Casimir bounds for Fe₈ as a sulfide-bridged trigonal prism with both ends capped

All 8 sites are Fe³⁺ (s = 5/2). H = Σ J Sᵢ·Sⱼ over 15 bonds (model values, cm⁻¹):
J = 300 on 2–3, 2–4, 3–4, 5–6, 5–7, 6–7
J = 250 on 1–2, 1–3, 1–4, 5–8, 6–8, 7–8
J = 200 on 2–5, 3–6, 4–7
Bound E₀, the lowest of its 1,679,616 energies, by splitting H into solvable pieces.

Bounds are rounded outwards (lower ones down, upper ones up). Gaps, the slack and its shares come from the printed numbers.

If H is a sum of pieces, E₀ is at least the sum of their lowest eigenvalues. S(A) sums the spins on the sites A, so S(A)² = Σ s(s+1) + 2Σ Sᵢ·Sⱼ. Two such spins of sizes a and b, coupled to c (written a ⊗ b → c), have S(A)·S(B) = [c(c+1) − a(a+1) − b(b+1)]/2. Images are under the 12 symmetries generated by (3 4)(6 7), (2 3)(5 6) and (1 8)(2 5)(3 6)(4 7).

Minimizing each bond, E₀ ≥ −6×250×(5/2)×(5/2 + 1) − 6×300×(5/2)×(5/2 + 1) − 3×200×(5/2)×(5/2 + 1) = −34125. That would need S₂·S(1,3,4,5) = −4×8.75 = −35, below its minimum −27.5.

A star is a site with some of its neighbours. A linear program shares the couplings among stars:
  100 S₂·S(1,3,4,5) ≥ −100×(5/2)×(10 + 1) = −2750 [6 images]
  100 S₁·S(2,3,4) ≥ −100×(5/2)×(15/2 + 1) = −2125; likewise S₈·S(5,6,7)
  50 S₂·S(1,3,4) ≥ −50×(5/2)×(15/2 + 1) = −1062.5; likewise S₃·S(1,2,4), S₄·S(1,2,3), S₅·S(6,7,8), S₆·S(5,7,8) and S₇·S(5,6,8)
Pairs in several pieces get their full J: 2×100 + 50 = 250 on 1–2; 2×100 + 2×50 = 300 on 2–3; 2×100 = 200 on 2–5 (and pairs equivalent by symmetry). So E₀ ≥ −6×2750 − 2×2125 − 6×1062.5 = −27125. No weights do better: ⟨Sᵢ·Sⱼ⟩ = −85/12 on 1–2, 1–3, 1–4, 2–3, 2–4, 3–4, 5–6, 5–7, 5–8, 6–7, 6–8, 7–8; −6.25 on 2–5, 3–6, 4–7 obeys all such inequalities at this energy. But it makes S(1,2,3,4)² = 35 + 2×(−6×85/12) = −50, below its minimum 0.

Adding triangles and tetrahedra:
  125 S(1,2,3,4)² ≥ 0; likewise S(5,6,7,8)²
  25 S(2,3,4)² ≥ 25×(1/2)×(3/2) = 18.75; likewise S(5,6,7)²
  200 S₂·S₅ ≥ −200×(5/2)×(5/2 + 1) = −1750; likewise S₃·S₆ and S₄·S₇
Pairs in several pieces get their full J: 250 + 50 = 300 on 2–3 (and pairs equivalent by symmetry). Subtract the squares' s(s+1) terms, 1150×8.75 = 10062.5. So E₀ ≥ 2×18.75 − 3×1750 − 10062.5 = −15275. Bicliques such as S(1,2)·S(3,4) gain nothing.

S(A)², S(B)² and S(A)·S(B) commute, so mixed pieces are solvable too, bonded or not:
  100 S₂·S(1,3,4,5) + 21 S(1,3,4,5)² is least at 5/2 ⊗ 5 → 5/2: 100×(−15) + 21×30 = −870 [6 images]
  10 S₁·S(2,3,4) + 11.5 S(2,3,4)² is least at 5/2 ⊗ 3/2 → 1: 10×(−5.25) + 11.5×3.75 = −9.375 [2 images]
  −3 S₁·S(5,6,7) + 2.5 S(5,6,7)² is least at 5/2 ⊗ 3/2 → 4: −3×3.75 + 2.5×3.75 = −1.875 [2 images]
  −39 S₂·S(6,7,8) + 14 S(6,7,8)² is least at 5/2 ⊗ 5/2 → 5: −39×6.25 + 14×8.75 = −121.25 [6 images]
  −3 S₂·S(6,7) + S(6,7)² is least at 5/2 ⊗ 3 → 11/2: −3×7.5 + 12 = −10.5 [6 images]
Pairs in several pieces get their full J: 100 + 2×42 + 2×28 + 10 = 250 on 1–2; 42 − 3 − 39 = 0 on 1–5; 2×100 + 42 + 28 + 23 + 5 + 2 = 300 on 2–3; 2×100 = 200 on 2–5; 2×42 − 2×3 − 2×39 = 0 on 2–6 (and pairs equivalent by symmetry). Subtract the squares' s(s+1) terms, 852×8.75 = 7455. So E₀ ≥ −6×870 − 2×9.375 − 2×1.875 − 6×121.25 − 6×10.5 − 7455 = −13488.

Any state's mean energy bounds E₀ from above. A collinear state with 3, 4, 5, 8 down frustrates 1–2, 3–4, 5–8, 6–7 and gives −4×1875 − 4×1562.5 − 3×1250 + 2×1562.5 + 2×1875 = −10625. In a coupled state Sᵢ acts as gᵢS(A) (projection theorem), with g = 1 at first. Joining A to B adds the energy K times the product S(A)·S(B), where K = Σ J gᵢgⱼ over the bonds between them:
  Align S(1,6) to 5: g = 1/2.
  Align S(2,7) to 5: g = 1/2.
  Align S(3,8) to 5: g = 1/2.
  Align S(4,5) to 5: g = 1/2.
  S(2,7) with S(4,5), 5 ⊗ 5 → 0: product (0 − 30 − 30)/2 = −30, K = 2×300×(1/2)×(1/2) + 2×200×(1/2)×(1/2) = 250, energy −7500.
  S(1,6) with S(3,8), 5 ⊗ 5 → 0: product (0 − 30 − 30)/2 = −30, K = 2×250×(1/2)×(1/2) + 200×(1/2)×(1/2) = 175, energy −5250.
So E₀ ≤ −7500 − 5250 = −12750, with S = 0.

method | certified E₀ | relative gap to −13185
15 bonds | ≥ −34125 | 159%
+ 74 stars | ≥ −27125 | 106%
+ 10 triangles and tetrahedra | ≥ −15275 | 16%
+ 9 bicliques | ≥ −15275 | 16%
22 pieces as above | ≥ −13488 | 2.3%
best mixed pieces found (<0.1 s) | ≥ −13477 | 2.2%
SDP, ⟨O†O⟩ ≥ 0 for O linear in the spins (6 moments, <0.1 s) | ≥ −14948 | 13%
SDP, O quadratic (59 moments, <0.1 s) | ≥ −13384 | 1.5%
collinear | ≤ −10625 | 19%
coupled | ≤ −12750 | 3.3%
matrix-product state (80 multiplets kept, S = 0, 1 s) | ≤ −13185 | 0

Uncertified ⟨Sᵢ·Sⱼ⟩, averaged over images, in the matrix-product state (coupled state in brackets): −2.50 (−2.50) on 1–2, −2.82 (−2.50) on 2–3, −7.26 (−7.50) on 2–5. The last split's slack, −13185 + 13488 = 303, divides among its pieces by how far their means in that state (from unrounded correlations) exceed their minima:
piece | mean | minimum | share with images
100 S₂·S(1,3,4,5) + 21 S(1,3,4,5)² | −854.4 | −870 | 31%
10 S₁·S(2,3,4) + 11.5 S(2,3,4)² | 32 | −9.375 | 27%
−39 S₂·S(6,7,8) + 14 S(6,7,8)² | −111 | −121.25 | 20%
−3 S₂·S(6,7) + S(6,7)² | −2.0 | −10.5 | 17%
−3 S₁·S(5,6,7) + 2.5 S(5,6,7)² | 5.1 | −1.875 | 5%